The best order of 8 unequal line charges in a linear harmonic trap

8 classical particles move on the x axis: 3 of kind A (charge q = 2, trap energy x²), 3 of kind B (charge q = 3, trap energy 1.5x²) and 2 of kind C (charge q = 4, trap energy 2x²). A pair at distance r adds −qq′ ln r. Find the order in the ground state, and enclose its energy E₀.

Bounds, including the cost of other orders, are rounded outwards (lower ones down, upper ones up), and the closest rival's energy down and its slack up. Percentages come from the printed bounds.

Clusters first. Write each trap energy as kx²/2. The k total 23, so Lagrange's identity bounds the trap energy below by Σ_pairs kk′r²/46, and each pair can be minimized alone.
pair | number | energy | best r | minimum
AA | 3 | (2/23)r² − 4 ln r | 4.796 | −4.2710
AB | 9 | (3/23)r² − 6 ln r | 4.796 | −6.4065
AC | 6 | (4/23)r² − 8 ln r | 4.796 | −8.5420
BB | 3 | (9/46)r² − 9 ln r | 4.796 | −9.6097
BC | 6 | (6/23)r² − 12 ln r | 4.796 | −12.8130
CC | 1 | (8/23)r² − 16 ln r | 4.796 | −17.0840
So E₀ ≥ −244.52. The sum of a triple's three such pair energies has the minimum (certified as below) AAA −11.427 (×1), ABA −15.380 (×9), ACA −19.427 (×6), ABB −20.124 (×9), ACB −25.124 (×18), ACC −30.924 (×3), BBB −25.710 (×1), BCB −31.610 (×6), BCC −38.233 (×3). Each pair lies in 6 triples, and dividing the total by 6 gives E₀ ≥ −220.44. The 70 clusters of 4, divided by 15, give −204.51. The 56 clusters of 5, divided by 20, give −193.20.

In a fixed order each pair energy is convex in x′ − x, so it lies above its tangent at trial positions, a constant force qq′/r. The particles then decouple. With G the net force on one from the others, minimizing kx²/2 − Gx gives E ≥ E_trial − Σ (kx − G)²/(2k) for that whole order. Take AABCCBBA at −5.29, −4.02, −2.7, −1.09, 0.65, 2.24, 3.74, 5.26. For each later particle, a row gives the distance, the pair energy and the force on that particle.
A₁ | 1.27, −0.95607, 3.15 | 2.59, −5.70995, 2.317 | 4.2, −11.48068, 1.905 | 5.94, −14.25367, 1.347 | 7.53, −12.11337, 0.797 | 9.03, −13.20331, 0.664 | 10.55, −9.4245, 0.379
A₂ | 1.32, −1.66579, 4.545 | 2.93, −8.60002, 2.73 | 4.67, −12.32927, 1.713 | 6.26, −11.00508, 0.958 | 7.76, −12.29389, 0.773 | 9.28, −8.91145, 0.431
B₃ | 1.61, −5.71481, 7.453 | 3.35, −14.50752, 3.582 | 4.94, −14.37629, 1.822 | 6.44, −16.76276, 1.398 | 7.96, −12.44657, 0.754
C₄ | 1.74, −8.86216, 9.195 | 3.33, −14.43567, 3.604 | 4.83, −18.89816, 2.484 | 6.35, −14.78764, 1.26
C₅ | 1.59, −5.56481, 7.547 | 3.09, −13.53805, 3.883 | 4.61, −12.22582, 1.735
B₆ | 1.5, −3.64919, 6 | 3.02, −6.63154, 1.987
B₇ | 1.52, −2.51226, 3.947
particle | G | kx | slack
A₁ | −10.559 | −10.58 | 0.00011
A₂ | −8 | −8.04 | 0.00040
B₃ | −8.147 | −8.1 | 0.00037
C₄ | −4.455 | −4.36 | 0.0011
C₅ | 2.672 | 2.6 | 0.00065
B₆ | 6.741 | 6.72 | 7.4×10⁻⁵
B₇ | 11.255 | 11.22 | 0.00020
A₈ | 10.493 | 10.52 | 0.00018
The rows' pair energies sum to −67.14155 − 54.8055 − 63.80795 − 56.98363 − 31.32868 − 10.28073 − 2.51226, and the trap adds 114.47610. The minimum for AABCCBBA is therefore in [−172.3873, −172.3842].

trial for AABCCBBA | lower | upper | gap/(Σ_pairs qq′)
equal spacing 1.5 from −5.45, matched to the equilibrium | −175.1 | −171.3 | 1.7%
equilibrium rounded to 0.1 | −172.66 | −172.32 | 0.15%
equilibrium rounded to 0.01 | −172.3873 | −172.3842 | 0.0014%
equilibrium rounded to 0.001 | −172.384922 | −172.384889 | 1.4×10⁻⁵%
Here Σ_pairs qq′ = 229. Measured from the final upper bound, the cluster bounds leave 32%, 21%, 14% and 9.1%.

The closest rival, AABBCCBA, taken at −5.29, −4.03, −2.72, −1.31, 0.25, 2.02, 3.72, 5.25, has the unbalanced forces −0.021, 0.052, −0.031, 0.027, −0.052, −0.024, 0.062, −0.024, so it can't go below its energy less its slack, −172.3283 − 0.0023 = −172.3306. Certifying all 280 orders (up to reflection) at their equilibria, in interval arithmetic, took 0.7 s. The table has the lowest 14 and the highest two.
rank | order | spacings | E, at least
1 | AABCCBBA | 1.27, 1.31, 1.61, 1.75, 1.59, 1.50, 1.51 | −172.384895
2 | AABBCCBA | 1.27, 1.30, 1.41, 1.56, 1.77, 1.71, 1.52 | −172.3287
3 | AABCBCBA | 1.27, 1.31, 1.60, 1.56, 1.58, 1.70, 1.52 | −172.3240
4 | AACBCBBA | 1.28, 1.51, 1.59, 1.55, 1.58, 1.50, 1.51 | −172.3088
5 | AACCBBBA | 1.28, 1.52, 1.79, 1.55, 1.39, 1.49, 1.51 | −172.2938
6 | ABACCBBA | 1.51, 1.28, 1.39, 1.74, 1.59, 1.50, 1.51 | −172.285
7 | AACBBCBA | 1.28, 1.51, 1.59, 1.37, 1.57, 1.70, 1.52 | −172.235
8 | ABACBCBA | 1.51, 1.28, 1.38, 1.55, 1.58, 1.70, 1.52 | −172.223
9 | ABABCCBA | 1.50, 1.27, 1.20, 1.55, 1.77, 1.71, 1.52 | −172.216
10 | ABBCACBA | 1.51, 1.50, 1.58, 1.34, 1.37, 1.69, 1.52 | −172.193
11 | ABBACCBA | 1.51, 1.48, 1.19, 1.34, 1.77, 1.70, 1.52 | −172.179
12 | AABBCBCA | 1.27, 1.30, 1.41, 1.55, 1.57, 1.67, 1.74 | −172.161
13 | AABCBBCA | 1.27, 1.31, 1.60, 1.55, 1.38, 1.66, 1.74 | −172.144
14 | AABCCBAB | 1.27, 1.31, 1.61, 1.75, 1.58, 1.27, 1.42 | −172.136
279 | CBAABABC | 1.79, 1.19, 0.96, 1.13, 1.15, 1.20, 1.79 | −170.39
280 | CBAAABBC | 1.79, 1.19, 0.95, 0.93, 1.14, 1.41, 1.80 | −170.35
The first equilibrium's energy is at most −172.384894. So −172.384895 ≤ E₀ ≤ −172.384894, and the ground state is AABCCBBA. Any inequivalent order costs at least 0.056 more, about 0.024% of Σ_pairs qq′.